Local energies for two electrons on a graph of six sites and 13 bonds

The bonds ⟨ij⟩ are 1–2, 1–3, 1–4, 1–5, 2–4, 2–5, 2–6, 3–4, 3–5, 3–6, 4–5, 4–6, 5–6. An up and a down electron hop with amplitude −t, and have energy U on the same site and V on bonded sites. Enclose the lowest eigenvalue E₀ for
  (a) t = 1; U = 8; V = −2
  (b) t = 1; U = −8; V = 0
  (c) t = 2 on 1–2, 1–3, 2–6, 3–6 and 1 elsewhere; U = 12; V = −4

Bounds are rounded outwards (lower ones down, upper ones up). Percentages come from the rounded numbers as printed.

(a) Let ψ depend on the particles' sites, in the order named. No off-diagonal element is positive, so by Perron–Frobenius some ground state is nonnegative and has every symmetry. Up to the site permutations (1 2 6 3), (1 6) and (4 5), and exchanging the electrons, the amplitudes (with their weights) are ψ₁ on [1,1] (4), ψ₂ on [1,2] (8), ψ₃ on [1,4] (16), ψ₄ on [1,6] (4), ψ₅ on [4,4] (2), ψ₆ on [4,5] (2). The weight w counts the configurations that share an amplitude. H is symmetric for the squared norm Σ wψ², and ⟨H⟩ = Σ wψ(Hψ)/Σ wψ². On the amplitudes, H acts as
  (Hψ)₁ = 8ψ₁ − 4ψ₂ − 4ψ₃
  (Hψ)₂ = −2ψ₁ − 2ψ₂ − 4ψ₃ − 2ψ₄
  (Hψ)₃ = −ψ₁ − 2ψ₂ − 5ψ₃ − ψ₄ − ψ₅ − ψ₆
  (Hψ)₄ = −4ψ₂ − 4ψ₃
  (Hψ)₅ = −8ψ₃ + 8ψ₅ − 2ψ₆
  (Hψ)₆ = −8ψ₃ − 2ψ₅ − 2ψ₆
The row sums are 0, −10, −11, −8, −2, −12, so E₀ ≥ −12 (Gershgorin).

For any positive ψ, the lowest level is a weighted average of the entry-by-entry ratios Hψ/ψ, as the overlap of ψ with that nonnegative ground state shows. So the least ratio is a lower bound (Barta), while ⟨H⟩ is an upper bound. ψ = (2, 4, 5, 4, 3, 6) gives Hψ = (−20, −40, −48, −36, −28, −58), with ratios of about −10, −10, −9.6, −9, −9.33, −9.67. The least gives E₀ ≥ −10, and ⟨H⟩ = (−160 − 1280 − 3840 − 576 − 168 − 696)/(16 + 128 + 400 + 64 + 18 + 72) = −3360/349 ≤ −9.6275.

ψ = (6, 11, 13, 10, 8, 16) gives Hψ = (−48, −106, −127, −96, −72, −152), with ratios of about −8, −9.64, −9.77, −9.6, −9, −9.5. The least gives E₀ ≥ −127/13 ≥ −9.7693, and ⟨H⟩ = (−1152 − 9328 − 26416 − 3840 − 1152 − 4864)/(144 + 968 + 2704 + 400 + 128 + 512) = −5844/607 ≤ −9.6276.

ψ = (30, 60, 72, 55, 43, 87) gives Hψ = (−288, −578, −695, −528, −406, −836), with ratios of about −9.6, −9.63, −9.65, −9.6, −9.44, −9.61. The least gives E₀ ≥ −695/72 ≥ −9.6528, and ⟨H⟩ = (−34560 − 277440 − 800640 − 116160 − 34916 − 145464)/(3600 + 28800 + 82944 + 12100 + 3698 + 15138) ≤ −9.6334.

Hence −9.6528 ≤ E₀ ≤ −9.6334, a gap of 0.25% of the trial energy's depth below the best unsymmetrized configuration (at −2). Numerically (uncertified) E₀ ≈ −9.6335, so the lower bound has over 99% of the slack.

(b) Now
  (Hψ)₁ = −8ψ₁ − 4ψ₂ − 4ψ₃
  (Hψ)₂ = −2ψ₁ − 4ψ₃ − 2ψ₄
  (Hψ)₃ = −ψ₁ − 2ψ₂ − 3ψ₃ − ψ₄ − ψ₅ − ψ₆
  (Hψ)₄ = −4ψ₂ − 4ψ₃
  (Hψ)₅ = −8ψ₃ − 8ψ₅ − 2ψ₆
  (Hψ)₆ = −8ψ₃ − 2ψ₅
The row sums are −16, −8, −9, −8, −18, −10, so E₀ ≥ −18.

ψ = (4, 2, 2, 2, 5, 3) gives Hψ = (−48, −20, −24, −16, −62, −26), with ratios of about −12, −10, −12, −8, −12.4, −8.67. The least gives E₀ ≥ −62/5 = −12.4, and ⟨H⟩ = (−768 − 320 − 768 − 128 − 620 − 156)/(64 + 32 + 64 + 16 + 50 + 18) = −690/61 ≤ −11.3114.

ψ = (12, 5, 6, 4, 18, 8) gives Hψ = (−140, −56, −70, −44, −208, −84), with ratios of about −11.67, −11.2, −11.67, −11, −11.56, −10.5. The least gives E₀ ≥ −35/3 ≥ −11.6667, and ⟨H⟩ = (−6720 − 2240 − 6720 − 704 − 7488 − 1344)/(576 + 200 + 576 + 64 + 648 + 128) = −1576/137 ≤ −11.5036.

ψ = (58, 23, 28, 18, 83, 34) gives Hψ = (−668, −264, −323, −204, −956, −390), with ratios of about −11.52, −11.48, −11.54, −11.33, −11.52, −11.47. The least gives E₀ ≥ −323/28 ≥ −11.5358, and ⟨H⟩ = (−154976 − 48576 − 144704 − 14688 − 158696 − 26520)/(13456 + 4232 + 12544 + 1296 + 13778 + 2312) ≤ −11.5116.

Hence −11.5358 ≤ E₀ ≤ −11.5116, a gap of 0.69% of the trial energy's depth below the best unsymmetrized configuration (at −8). Numerically E₀ ≈ −11.5117, so the lower bound has over 99% of the slack.

(c) Now
  (Hψ)₁ = 12ψ₁ − 8ψ₂ − 4ψ₃
  (Hψ)₂ = −4ψ₁ − 4ψ₂ − 4ψ₃ − 4ψ₄
  (Hψ)₃ = −ψ₁ − 2ψ₂ − 9ψ₃ − ψ₄ − ψ₅ − ψ₆
  (Hψ)₄ = −8ψ₂ − 4ψ₃
  (Hψ)₅ = −8ψ₃ + 12ψ₅ − 2ψ₆
  (Hψ)₆ = −8ψ₃ − 2ψ₅ − 4ψ₆
The row sums are 0, −16, −15, −12, 2, −14, so E₀ ≥ −16.

ψ = (1, 2, 2, 2, 1, 2) gives Hψ = (−12, −28, −28, −24, −8, −26), with ratios −12, −14, −14, −12, −8, −13. The least gives E₀ ≥ −14, and ⟨H⟩ = (−48 − 448 − 896 − 192 − 16 − 104)/(4 + 32 + 64 + 16 + 2 + 8) = −284/21 ≤ −13.5238.

ψ = (8, 17, 17, 15, 7, 16) gives Hψ = (−108, −228, −233, −204, −84, −214), with ratios of about −13.5, −13.41, −13.71, −13.6, −12, −13.375. The least gives E₀ ≥ −233/17 ≥ −13.7059, and ⟨H⟩ = (−3456 − 31008 − 63376 − 12240 − 1176 − 6848)/(256 + 2312 + 4624 + 900 + 98 + 512) = −3108/229 ≤ −13.5720.

ψ = (39, 82, 84, 73, 33, 77) gives Hψ = (−524, −1112, −1142, −992, −430, −1046), with ratios of about −13.44, −13.56, −13.60, −13.59, −13.03, −13.58. The least gives E₀ ≥ −571/42 ≥ −13.5953, and ⟨H⟩ = (−81744 − 729472 − 1534848 − 289664 − 28380 − 161084)/(6084 + 53792 + 112896 + 21316 + 2178 + 11858) ≤ −13.5745.

Hence −13.5953 ≤ E₀ ≤ −13.5745, a gap of 0.22% of the trial energy's depth below the best unsymmetrized configuration (at −4). Numerically E₀ ≈ −13.5747, so the lower bound has over 99% of the slack.